Bounds on the spin states of a dimer of corner-sharing t₂g ions with two electrons

The cluster has six orbitals and two electrons, with model parameters in eV:
- ions A and B: orbitals xz, yz and xy at ε = 0, with xz raised by 0.3; U = 2, J = 0.3
Each atom has Σ εᵢnᵢ + U Σ nᵢ↑nᵢ↓, plus Kanamori's (U − 5J/2)nᵢnⱼ − 2J Sᵢ·Sⱼ + J(c†ᵢ↑c†ᵢ↓cⱼ↓cⱼ↑ + h.c.) for each pair of its orbitals. The hopping −t Σσ (c†ᵢσ cⱼσ + h.c.) has t = 0.4 for A(xz)–B(xz) and A(yz)–B(yz).

E(S) is this finite model's lowest energy with total spin S. Which spin is lowest, and how much of the Hilbert space does a proof need?

Bounds are rounded outwards (lower ones down, upper ones up, after a tiny safety margin that can shift even round values). Unless stated otherwise, differences and percentages come from the printed numbers.

Write n(s) for an atom with n electrons and spin s. The atomic multiplets used below are
- A and B: 0(0) at 0; 1(1/2) at 0 and 0.3; 2(1) at 1.1; 2(0) at 1.7, 2 and 2.9

Sort the states of spin S into classes by the multiplet on each atom, merging classes that differ by a symmetry of the bond pattern. If a state's parts have lengths xₖ, then ⟨H⟩ ≥ Σ fₖxₖ² − 2Σ τₖₗxₖxₗ, where fₖ is class k's atomic energy and τₖₗ, for l < k, is the norm of the hopping between two classes. So this comparison matrix's lowest eigenvalue bounds E(S) from below. H also conserves the parity of the electron count in each of {A(xz), B(xz)}, {A(yz), B(yz)}, A(xy) and B(xy), so each parity sector can have its own matrix, and E(S) is at least the least of their bounds. Numerically a lowest state lies in (even, even, even, even) for S = 0 and (even, odd, even, odd) for S = 1. There the matrix has five classes for S = 0 and two classes for S = 1.

class | A B | f | τ to earlier rows, S = 0 | τ to earlier rows, S = 1 | x² at the bound, S = 0 | true weight
1 | 1(1/2) 1(1/2) | 0 | – | – | 0.825 | 0.881
2 | 1(1/2) 1(1/2) | 0.6 | – | no such state | 0.043 | 0.001
3 | 2(1) 0(0) | 1.1 | no such state | 0.400 to 1 | – | –
4 | 2(0) 0(0) | 1.7 | 0.566 to 1 | no such state | 0.065 | 0.071
5 | 2(0) 0(0) | 2 | 0.462 to 1, 0.462 to 2 | no such state | 0.049 | 0.039
6 | 2(0) 0(0) | 2.9 | 0.327 to 1, 0.653 to 2 | no such state | 0.018 | 0.008

With their entries unrounded, the matrices' lowest eigenvalues are at least −0.320 and −0.131. Next, keep all states below a cut in f. Alone they give an upper bound. Keeping their coupling to the rest, whose own block is replaced by floors from its comparison matrix, gives a lower bound. For S = 0 the cut keeps 9 of 21 states. The last row is a verified diagonalization, and the others took 0.03 s in all.

method | E(0) | E(1)
classes by charge alone | ≥ −0.318 | ≥ −0.421
classes by multiplet | ≥ −0.393 | ≥ −0.131
classes by multiplet and parity | ≥ −0.320 | ≥ −0.131
cut at 1 eV | [−0.289, 0.001] | [−0.131, 0.001]
all states | [−0.2887, −0.2886] | [−0.1301, −0.1300]

For S = 0 the multiplet bound in the sector shown misses the last row's upper end by 0.0314 eV, or 11% of |E(0)|, which measures the gain from hopping. Making the true state's couplings between classes all negative accounts for 100% of the unrounded slack; that part is interference around loops of classes. Finer classes needn't help: for S = 0, splitting the charge classes by multiplet lowers the bound. The ground state is a singlet, and the triplet is 158.5 to 158.7 meV higher. Given its upper bound, the rows down to classes by multiplet already exclude the other spin shown.

With every hopping scaled, the bound by multiplet and parity and a numerical eigenvector give these brackets.

factor | E(0) | E(1) | width/|E(0)|
0.25 | [−0.02071, −0.02051] | [−0.00902, −0.00901] | 0.98%
0.5 | [−0.0825, −0.0796] | [−0.03524, −0.03523] | 3.6%
1.5 | [−0.671, −0.575] | [−0.47004, −0.47003] | 17%
2 | [−1.088, −0.903] | [−0.84190, −0.84189] | 20%